Weighted clusters for the spin-1/2 ring-exchange model on an eight-coordinated tetragonal net, J = (1, 1), K = 0.2

Spins 1/2 sit on an infinite eight-coordinated tetragonal net. Its 3D cell has two sites (A1, A2), and A2(−1,0,−1) is A2 shifted by (−1,0,−1) cells. Each cell's eight bonds form two symmetry classes:
class 1, J₁ = 1: A1–A2, A1–A2(−1,0,−1), A1–A2(0,1,−1), A1–A2(−1,1,1) (making separate nets)
class 2, J₂ = 1: A1–A1(1,0,0), A1–A1(1,0,−1), A2–A2(0,1,0), A2–A2(0,1,1) (making sheets)
H = Σ J Sᵢ·Sⱼ + K Σ R counts each bond once, with K = 0.2 and ħ = 1. Each cell has a term R on the rings A1–A1(1,0,−1)–A1(2,0,−1)–A1(1,0,0) and A2–A2(0,1,0)–A2(0,2,1)–A2(0,1,1). It is the cyclic permutation of the four spins plus its inverse. Bound the ground-state energy per site, e.

Bounds are rounded outwards (lower ones down, upper ones up). Unless stated otherwise, gaps and percentages come from the printed numbers.

Let c₁, c₂ be the means of ⟨S·S⟩ over each class and r that of ⟨R⟩ over the rings. Then e = 2c₁ + 2c₂ + 0.2 r. One bond has S·S = −3/4, 1/4 at total spin 0, 1, with levels −0.75, 0.25. R lies between −2 and 2. Term by term, e ≥ −4 × 0.75 − 0.4 = −3.4000.

Any state bounds e from above. These repeat a unit along the given cell vectors, perhaps with commuting or disjoint gates on top, so that interval arithmetic can evaluate them on the infinite lattice.
optimized unit | repeated by | e ≤
ten unentangled spins | (1,1,0) (1,0,−3) (1,−1,−1) | −0.8053
one 10-site cluster | (1,1,0) (1,0,−3) (1,−1,−1) | −0.8603
one 10-site cluster joined by two 4-site and one 2-site gate | (1,1,0) (1,0,−3) (1,−1,−1) | −0.8902

For Anderson's cluster bound, spread one cell's total couplings, 4 for c₁, 4 for c₂ and 0.4 for r, over the matching terms in a cluster, to make an operator W. Averaged over its symmetry copies, ⟨W⟩ = 2e in the ground state, so e ≥ λ/2 for its lowest eigenvalue λ. The weights can be tuned, and other terms added with weights that cancel over equivalent places, since neither changes that average. These are six of 41 clusters tried with tuned weights, each the best trade-off of bound and simplicity in its size range, except V, picked as a weaker contrast:
I, a class-2 bond with four of its 14 neighbours and one further site: A1, A1(1,0,0), A1(0,0,1), A1(1,0,−1), A2(0,1,0), A1(−1,0,1), A1(2,0,−1)
II, a class-2 square with four of its 24 neighbours: A1, A1(1,0,0), A1(0,0,1), A1(−1,0,1), A2, A2(−1,0,0), A2(0,1,0), A2(−1,1,1)
III, a class-2 bond with eight of its 14 neighbours and one further site: A1, A1(1,0,0), A2, A2(0,0,−1), A2(0,1,0), A1(0,0,1), A1(1,0,−1), A1(−1,0,1), A1(2,0,−1), A2(1,1,−1), A2(−1,1,1)
IV, a class-2 bond with ten of its 14 neighbours and one further site: A1, A1(1,0,0), A2, A2(0,0,−1), A2(0,1,0), A1(0,0,1), A1(1,0,−1), A2(0,1,1), A2(0,1,−1), A1(−1,0,1), A1(2,0,−1), A2(1,1,−1), A2(−1,1,1)
V, A1 with four of its eight neighbours and eight further sites: A1, A1(1,0,0), A1(−1,0,0), A1(1,0,−1), A1(−1,0,1), A1(0,0,1), A1(0,0,−1), A1(2,0,−1), A1(−2,0,1), A2(−1,0,0), A2(0,1,0), A2(0,0,−1), A2(−1,1,0)
VI, A1 with its eight neighbours and six further sites: A1, A1(1,0,0), A1(−1,0,0), A1(1,0,−1), A1(−1,0,1), A1(0,0,1), A1(0,0,−1), A2, A2(−1,0,−1), A2(0,1,−1), A2(−1,1,1), A2(−1,0,0), A2(0,1,0), A2(0,0,−1), A2(−1,1,0)

The table has certified lower bounds on e, with the number of free weights in brackets. The gap is from a row's best bound to the best trial state's energy, relative to 0.9402, that state's depth below the infinite-temperature energy 0.05.
cluster | sites | bonds by class | equal weights | tuned weights | added pair terms | added four-site terms | gap | seconds
I | 7 | 2+7 | −1.6688 | −1.5598 (3) | none free | −1.5586 (4) | 71% | <0.1
II | 8 | 4+6 | −1.4569 | −1.4070 (1) | −1.3952 (2) | none free | 54% | 0.2
III | 11 | 6+9 | −1.4536 | −1.3246 (6) | −1.2931 (13) | −1.2592 (70) | 39% | 3
IV | 13 | 8+11 | −1.3846 | −1.2599 (8) | −1.1766 (22) | not run | 30% | 3
V | 13 | 8+14 | −1.3248 | −1.2913 (5) | −1.2745 (10) | not run | 41% | 1
VI | 15 | 12+14 | −1.3228 | −1.1828 (5) | −1.1198 (15) | not run | 24% | 10
On VI, tuned weights close 32% of the gap from −1.3228 and added pair terms 15%.

Number the sites of VI from 1 to 15. Each row's terms share its weight evenly.
for | terms | equal weight | mean in a ground state of that W | tuned weight
c₁ | 1–8, 1–9, 1–10, 1–11 | 4/3 | −0.261 | 2.8
c₁ | 2–14, 3–12, 4–13, 5–15 | 4/3 | −0.391 | 0.4
c₁ | 6–12, 6–13, 7–14, 7–15 | 4/3 | −0.236 | 0.8
c₂ | 1–2, 1–3, 1–4, 1–5 | 8/7 | −0.066 | 2.4
c₂ | 2–6, 3–7, 4–7, 5–6 | 8/7 | −0.377 | 0.8
c₂ | 8–13, 9–15, 10–14, 11–12 | 8/7 | −0.319 | 0.6
c₂ | 12–15, 13–14 | 4/7 | −0.302 | 0.2
r | 3–7–4–1, 5–1–2–6 | 0.4 | −1.044 | 0.4
Equal weights let c₂ be −0.377 on 2–6 but −0.066 on the equivalent 1–2. Tuning gives these two terms the weights 0.20 and 0.60, and both means become −0.229 in a mixture of the tuned W's lowest states. For total Sᶻ = 1/2, 3/2, 5/2, 7/2, 9/2, W's lowest levels are −2.3666, −2.3666, −2.3661, −2.2686, −2.0489, and no other sector goes below the least of them. With these rounded weights, interval Cholesky factorization proves W ≥ −2.3667, so e ≥ −1.1834. The table's −1.1828 comes from a separate certificate, with the weights tuned to seven decimals.

That optimum still tells apart operators that the lattice makes equivalent. Added terms equalize the sets (a), (b) and (c) in turn, each the best of up to four tried, using six of the ten further free weights.
set | added terms | mean just before its turn | weight
(a) | S·S on 2–7, 3–6, 4–6, 5–7 | 0.040 | −0.79
(a) | S·S on 8–10, 9–11 | 0.214 | 0.79
(b) | S·S on 1–6, 1–7 | 0.075 | 0.27
(b) | S·S on 2–4, 3–5 | 0.012 | −0.2
(b) | S·S on 8–14, 9–12, 10–13, 11–15 | 0.021 | −0.07
(c) | S·S on 1–12, 1–13, 1–14, 1–15 | 0.061 | −0.15
(c) | S·S on 2–8, 3–9, 4–10, 5–11 | 0.099 | 0.28
(c) | S·S on 2–13, 3–15, 4–14, 5–12 | 0.058 | −0.09
(c) | S·S on 6–8, 6–11, 7–9, 7–10 | 0.029 | −0.04
The eight earlier weights are now 3.9, 0.06, 0.04, 3.24, 0.78, −0.02, 0, 0.4. With this rounding, W ≥ −2.2408, so e ≥ −1.1204, a gain of 0.063. With unrounded weights, the three steps bring 90%, 6% and 4% of the gain. The table's −1.1198 comes from a separate certificate, with all 15 free weights tuned to seven decimals.

The best lower bound is the table's entry for VI with added pair terms, whose certificate isn't printed. So −1.1198 ≤ e ≤ −0.8902, which is 0.0849 to 0.3145 below the unentangled state's −0.8053. Diagonalizing 18 sites with periods (2,−1,−2) (1,1,1) (1,1,−2) gives an uncertified −0.7297, which the upper bound rules out for the infinite lattice.
uncertified mean | optimum of cluster VI | best trial state | difference × coefficient in e
c₁ | −0.2822 | −0.2259 | 0.1126
c₂ | −0.2209 | −0.2212 | −0.0006
r | −0.5677 | 0.0198 | 0.1175
The last column adds up to 0.2295, which differs from cluster VI's gap of 0.2296 owing to rounding.

Retuning cluster IV, without added terms, at other values of K gives these bounds, beside its uncertified means:
K | e ≥ | c₁ | c₂ | r
−0.4 | −1.4921 | −0.20 | −0.35 | 1.01
−0.2 | −1.3148 | −0.26 | −0.32 | 0.72
0 | −1.2202 | −0.33 | −0.28 | 0.17
0.4 | −1.4230 | −0.27 | −0.23 | −1.06
0.6 | −1.6906 | −0.19 | −0.18 | −1.60
1 | −2.3937 | −0.11 | −0.16 | −1.86
Used as a trial state at another K, the original ground state has energy e + (r)(K − 0.2), which can't be below that row's bound. Since e ≤ −0.8902, K = 1 gives r ≥ (−2.3937 + 0.8902)/0.8 ≥ −1.880 and K = −0.4 gives r ≤ (−1.4921 + 0.8902)/(−0.6) ≤ 1.004.